The one-dimensional exponential model of Li–H

Four electrons on a continuous line repel by w(r) = exp(−r/3), in atomic units. Fixed nuclei of charges 3 and 1 at x = −0.75 and 0.75 attract each with v(x) = −3 exp(−|x + 0.75|/3) − exp(−|x − 0.75|/3). E is the lowest singlet, and E′ the lowest triplet. Nuclear repulsion is not included.

Bounds, including those on v, orbital energies and Onsager's cost, are rounded outwards (lower ones down, upper ones up). Gaps and the percentage recovered come from the printed numbers.

Cutting the line at ±16 with Neumann conditions can only lower E, and v ≥ −0.023 outside. With one, two, three or four electrons out there, their repulsion dropped and the rest bounded as below, the energy is at least −6.034 − 0.023 = −6.057, −5.074 − 2 × 0.023 = −5.120, −2.913 − 3 × 0.023 = −2.982 or −4 × 0.023 = −0.092. So a lower bound for |x| < 16 holds on the whole line, up to −6.057.

At the nuclei, v(−0.75) = −3 − exp(−0.5) = −3.607 and v(0.75) = −3 exp(−0.5) − 1 = −2.820. Inside the cuts, orbitals 1 to 6 have energies of at least −2.913, −2.093, −1.513, −1.085, −0.759, −0.508. Dropping w gives E ≥ −2 × 2.913 − 2 × 2.093 = −10.012.

Onsager: w is positive definite, so the four electrons with countercharges 1.8 and 1.1 at −0.75 and 0.75 have energy ≥ 0, self-terms included. In place of their repulsion, v becomes −1.2 exp(−|x + 0.75|/3) + 0.1 exp(−|x − 0.75|/3), at a cost of ½(4 + 1.8² + 1.1²)w(0) + 1.98w(1.5) ≤ 5.426. The new levels inside the cuts give E ≥ −2 × 0.757 − 2 × 0.361 − 5.426 = −7.662, recovering 66% of w's effect (about 3.55).

A preliminary trial state gives E ≤ −6.46. Bazley's inequality w ≥ P[P(w + c)⁻¹P]⁻¹P − c holds for any projection P and shift c > 0. If P keeps the orbital products with energy under the cutoff −6.46 + 6c, all others stay at or above −6.46, and a finite matrix gives the bound. Projected singly, the pairs in the orbitals (1,1,2,2), even or odd under exchange, would trade means for harmonic means:
pair | number | ⟨w⟩ | 1/⟨1/(w + 0.1)⟩ − 0.1
(1,1) even | 1 | 0.766 | 0.735
(1,2) odd | 3 | 0.641 − 0.085 ≈ 0.556 | 0.524
(1,2) even | 1 | 0.641 + 0.085 ≈ 0.726 | 0.683
(2,2) even | 1 | 0.614 | 0.532
First order is about −10.012 + 0.766 + 3 × 0.556 + 0.726 + 0.614 ≈ −6.238. The cutoff −5.86 keeps 199 singlets and gives −6.473. The best trial state's main configurations in the first eight orbitals have these uncertified weights.
orbitals | energy | in that matrix's lowest state | in the best trial state
(1,1,2,2) | −2 × 2.913 − 2 × 2.093 = −10.012 | 0.7147 | 0.7117
(1,1,2,4) | −2 × 2.913 − 2.093 − 1.085 = −9.004 | 0.2022 | 0.2039
(1,2,2,3) | −2.913 − 2 × 2.093 − 1.513 = −8.612 | 0.0367 | 0.0374
(1,1,3,3) | −2 × 2.913 − 2 × 1.513 = −8.852 | 0.0286 | 0.0289
(1,1,4,4) | −2 × 2.913 − 2 × 1.085 = −7.996 | 0.0061 | 0.0063
(1,1,2,6) | −2 × 2.913 − 2.093 − 0.508 = −8.427 | 0.0043 | 0.0042
(1,1,3,5) | −2 × 2.913 − 1.513 − 0.759 = −8.098 | 0.0034 | 0.0034
all others | – | 0.0040 | 0.0042

Rayleigh–Ritz with walls at ±16 gives upper bounds, and gaps are relative to w's effect, 3.55.
c | cutoff | Neumann states | lower | upper | gap | time
0.1 | −5.86 | 199 | −6.4723 | −6.4656 | 0.19% | 0.33 s
0.3 | −4.66 | 655 | −6.4691 | −6.4659 | 0.090% | 0.94 s
With fewer states, Neumann cuts at ±3 give −6.643 inside but only −8.503 outside, and walls there give −6.103. Neumann cuts at ±7 give −6.470 inside but only −6.483 outside, and walls there give −6.465. Altogether −6.4691 ≤ E ≤ −6.4659.

The same method encloses the other state.
state | bound without w (inside the cuts) | main orbitals and weight | lower | upper | minus E
lowest triplet | −9.432 | (1,1,2,3), 60% | −6.2836 | −6.2806 | [0.1823, 0.1885]

Moving the two nuclei gives:
distance | nuclear repulsion | that plus E | E′ − E
0.5 | 3w(0.5) = 2.5394 | [−4.1696, −4.1662] | [0.1519, 0.1601]
1 | 3w(1) = 2.1496 | [−4.4581, −4.4548] | [0.1686, 0.1765]
1.5 | 3w(1.5) = 1.81959 | [−4.6496, −4.6463] | [0.1823, 0.1885]
2 | 3w(2) = 1.5403 | [−4.7695, −4.7654] | [0.1809, 0.1892]
3 | 3w(3) = 1.1036 | [−4.8653, −4.8614] | [0.1420, 0.1498]
The total falls at each step outwards.